Band bottom of a hexagonal array of quantum dots with plane group p3

A particle in the infinite continuum has H = −∇²/(4π²) + V. The cell is spanned by two unit vectors 120° apart. With centres in fractional coordinates, V = −4 in discs of radius 0.1 centred at (0.05, 1/4), (0.2, 0.95) and (3/4, 0.8); and V = 0 elsewhere. Bound its least energy E₀.

Bounds are rounded outwards (lower ones down, upper ones up), and each term in a sum's upper bound is rounded up. Percentage widths come from the printed numbers.

The discs fill f = 3×π×0.1²/(√3/2) ≈ 0.108828 of the cell. So ⟨V⟩ ≈ −0.43531, its variance is σ² ≈ 1.552, and −4 ≤ E₀ ≤ −0.435. Wave vectors are listed in the reciprocal basis, so exp(2πi G·r) is periodic for integers G = (h, j), and |G|² = (4/3)[h² + hj + j²]. The ground state is periodic, and every wave but the constant has kinetic energy t = |G|² ≥ 4/3. Temple's bound fails, since 4/3 − 4 doesn't exceed ⟨V⟩. Capping all those t at 4/3 lowers H to 4/3 + V minus 4/3 times the projector on the constant. So E is a lower bound if 4/3 + V − E is positive, with harmonic mean at least 4/3. At E = −2.869 that mean is 1/(0.108828/(4/3 − 1.131) + 0.891172/(4/3 + 2.869)) ≈ 1.3335.

The Fourier coefficients are V(G) = V f F S, where F = 2J₁(x)/x at x = 2π|G| × radius, and S is the mean of exp(−2πi G·r) over the centres. Let w sum |V(G)|² over a set of equivalent G, so that by Parseval the w total σ². Off the constant, H ≥ t − 4, so by the Schur complement any E below −8/3 with Σ w/(t − 4 − E) ≤ ⟨V⟩ − E is a lower bound. Try E = −2.754, with F and w calculated from unrounded values:

G | count | t | x | F | S | w | w/(t − 1.246) ≤
(1, 0) | 6 | 4/3 | 0.73 | 0.936 | 0.420 − 0.087i | 0.18307 | 2.0963
(1, 1) | 6 | 4 | 1.26 | 0.815 | −0.224 − 0.484i | 0.2147 | 0.0780
(2, 0) | 6 | 16/3 | 1.45 | 0.759 | −0.333 − 0.392i | 0.17331 | 0.0425
(1, 2) | 6 | 28/3 | 1.92 | 0.605 | −0.243 − 0.363i | 0.07933 | 0.0099
(2, 1) | 6 | 28/3 | 1.92 | 0.605 | −0.495 − 0.856i | 0.4070 | 0.0504
(3, 0) | 6 | 12 | 2.18 | 0.514 | −0.074 − 0.407i | 0.0514 | 0.0048
(2, 2) | 6 | 16 | 2.51 | 0.393 | −0.103 − 0.317i | 0.0195 | 0.0014
(1, 3) | 6 | 52/3 | 2.62 | 0.357 | 0.616 − 0.056i | 0.0553 | 0.0035
(3, 1) | 6 | 52/3 | 2.62 | 0.357 | −0.270 − 0.196i | 0.01606 | 0.0010

The remaining 0.3523, or 23% of σ², has t ≥ 64/3 and adds at most 0.0176. The total, 2.3054, is under ⟨V⟩ − E ≥ 2.3186, so E₀ ≥ −2.754, which beats −2.869.

In real space, cut out a disc of radius 0.198 around each dot, with a free (Neumann) wall, which can only lower the energy. These don't overlap, and H ≥ 0 between them. At E = −1.312 the radial solution J₀(qr) has q ≈ 10.3014, no node, and u′/u ≈ −6.162 at r = 0.1. The outer solution, with decay rate 7.197 and no slope at the wall, has the lower value −6.163 there. Joined, they make a positive u with Hu ≥ Eu, so E₀ ≥ −1.312, which is better than −2.754.

Now keep all waves below t = Λ, and write [g] for a function's matrix in them. Schur's bound subtracts ([V²] − [V]²)/(Λ − 4 − E) from [V]. Capping the kinetic energy at Λ replaces [V] by [1/(Λ + V − E)]⁻¹ − Λ + E, since a positive g is at least [1/g]⁻¹. Either way, E is a lower bound if t plus that matrix has no eigenvalue below E.

waves | Λ | Ritz (upper) | Schur | capped | width/(⟨V⟩ − E₀) | time
1 | 4/3 | −0.43 | −3.23 | −2.87 | 547% | 3 ms
7 | 4 | −0.56 | −1.87 | −1.55 | 222% | 3 ms
19 | 28/3 | −0.70 | −1.08 | −1.00 | 67% | 3 ms
73 | 28 | −0.871 | −0.904 | −0.901 | 6.7% | 11 ms
199 | 76 | −0.8792 | −0.8859 | −0.8857 | 1.5% | 93 ms
595 | 676/3 | −0.8810 | −0.8823 | −0.8823 | 0.29% | 1.7 s

So −0.8823 ≤ E₀ ≤ −0.8810. The table's percentages take ⟨V⟩ − E₀ as 0.44569. From 73 waves on, the width falls about as Λ^−1.5. The Ritz state has kinetic energy 0.57, and 36% of its weight in the discs, which fill 11%.

Second-order perturbation theory has Σw/t ≈ 0.1373 + 0.0537 + 0.0325 + 0.0085 + 0.0436 + 0.0043 + 0.0012 + 0.0032 + 0.0009, plus at most 0.0166. Its energy, in [−0.738, −0.720], is provably too high.

At other strengths:

V scaled by | ⟨V⟩ | capped, one wave | E₀ from 199 waves
−1 | 0.435 | 0.111 | [0.2499, 0.2511]
0.25 | −0.109 | −0.250 | [−0.1296, −0.1292]
1 | −0.435 | −2.869 | [−0.8857, −0.8792]
4 | −1.741 | −14.824 | [−9.03, −8.90]